The lowest energy per electron in the attractive Hubbard model on the triangular lattice

Spin-½ electrons move on an infinite two-dimensional lattice. The bond vectors, in the lattice basis, are (1,0), (0,1), (1,1). Each site has six bonds.

  H = −Σ_bonds t T_ij + Σ_sites U d_i,

with T_ij = Σ_σ (c†_iσ c_jσ + h.c.), n_i = n_i↑ + n_i↓ and d_i = n_i↑ n_i↓. Here t = 1 and U = −6. What is the least x = x_c for which H + xN ≥ 0 at every electron number N? Then −x_c is the infimum of the energy per electron.

Bounds are rounded outwards (lower ones down, upper ones up), and Lanczos's values of Δ up; a tiny safety margin can shift even round values. Percentages come from the printed bounds.

A lower bound on x_c. A pair of energy Δ shows that x_c ≥ −Δ/2. The one-electron band is ε = −2 cos k₁ − 2 cos k₂ − 2 cos(k₁ + k₂). Apply c†_i↑ c†_i↓, summed over the cells R with phase exp(ik·R) at k = (0, 0), to the empty lattice. Lanczos's recursion from this state has the diagonal elements −6, −4, −3.2, −1884/655, ≈−2.8759 and squared couplings 24, 20, 20.96, ≈21.368. Numbers marked ≈ are rounded from exact fractions, which the later steps use. Two vectors give Δ = −5 − √(1 + 24) ≤ −10.0000, and further ones −11.1616, −11.6083 and −11.8172.
A larger basis has every configuration, up to translation, that H reaches in a few steps from a pair within one site. With 127 of them, the lowest Δ is about −12.009 at k = (0, 0), −9.956 at (0, π/2), −7.211 at (0, π), −11.047 at (π/3, −π/3), −8.691 at (2π/3, −2π/3), −6.742 at (2π/3, 2π/3) and −7.390 at (π, π/2). At k = (0, 0) the proved bounds are:
steps | configurations | x_c is at least
1 | 7 | 5.0000
2 | 19 | 5.6104
3 | 37 | 5.8314
4 | 61 | 5.9287
6 | 127 | 6.0046
9 | 271 | 6.0364
12 | 469 | 6.0451
One electron at k = (0, 0) has energy at most −6.0000, so x_c ≥ 6, which is no better.

An upper bound. Spread the terms of one cell of H + xN over equivalent places in a cluster operator h. The whole is then a positive sum of symmetric copies of h, so if the empty state is lowest in each, it is an exact ground state. The table has the least x for which this was proved, with each type of term's total shared equally and with the shares optimized. Sites are named by position, so 10 is the site at (1,0).
row | sites | bonds | equal weights | optimized | excess over 6.0451 | seconds
(a) | 00 01 | 1 | 7.685 | 7.685 | 27% | <0.1
(b) | 00 01 11 | 3 | 7.243 | 7.243 | 20% | <0.1
(c) | 00 01 10 11 | 5 | 7.194 | 7.001 | 16% | <0.1
(d) | 00 01 02 11 12 | 7 | 7.217 | 6.843 | 13% | 0.1
(e) | 00 01 02 11 12 22 | 9 | 7.313 | 6.741 | 12% | 0.2
(f) | 00 01 10 11 12 21 | 9 | 7.297 | 6.731 | 11% | 0.3
(g) | 00 01 10 11 12 21 22 | 12 | 7.149 | 6.646 | 9.9% | 0.8

Row (a), with sites numbered from 1 as listed, has bonds 12. At x = 7.69, take
  h = −3 T_12 − 6(d_1 + d_2)/2 + 7.69(n_1 + n_2)/2.
With 1, 2, … electrons the lowest levels are all positive: about 0.85, 0.005, 5.54, 9.38. So x_c ≤ 7.69. The table's 7.685 has a separate certificate, not shown, with less rounded coefficients.

Row (b) has bonds 12 13 23. At x = 7.25, take
  h = −3(T_12 + T_13 + T_23)/3 − 6(d_1 + d_2 + d_3)/3 + 7.25(n_1 + n_2 + n_3)/3.
The levels are all positive: about 0.42, 0.005, 2.73, 4.20, 7.08, 8.50. So x_c ≤ 7.25. The table's 7.243 has a separate certificate.

Row (d) has bonds 12 14 23 24 25 35 45. At x = 6.85, take
  h = −1.499(T_12 + T_23)/2 − 1.5(T_24 + T_25)/2 − 0.001 T_45 − 1.078(d_1 + d_3)/2 − 3.841 d_2 − 1.081(d_4 + d_5)/2 + 1.502(n_1 + n_3)/2 + 3.843 n_2 + 1.505(n_4 + n_5)/2.
The levels are all positive: about 0.14, 0.003, 0.62, 0.88, 1.51, 1.77, 2.43, 2.67, 6.09, 7.70. So x_c ≤ 6.85. The table's 6.843 has a separate certificate.

Row (e) has bonds 12 14 23 24 25 35 45 46 56. At x = 6.75, take
  h = −1.5(T_12 + T_14 + T_23 + T_35 + T_46 + T_56)/6 − 1.5(T_24 + T_25 + T_45)/3 − 0.964(d_1 + d_3 + d_6)/3 − 5.036(d_2 + d_4 + d_5)/3 + 1.422(n_1 + n_3 + n_6)/3 + 5.328(n_2 + n_4 + n_5)/3.
The levels are all positive: about 0.10, 0.003, 0.37, 0.55, 0.93, 1.10, 1.93, 2.48, 4.18, 4.94, 6.79, 7.50. So x_c ≤ 6.75. The table's 6.741 has a separate certificate.

Row (g) is best, and equal weights reach only 7.149. Result: 6.0451 ≤ x_c ≤ 6.646. So no larger complex can lie more than 0.6009 per electron below the best of the trial states. The upper bound comes from row (g), by a separate certificate that is not shown.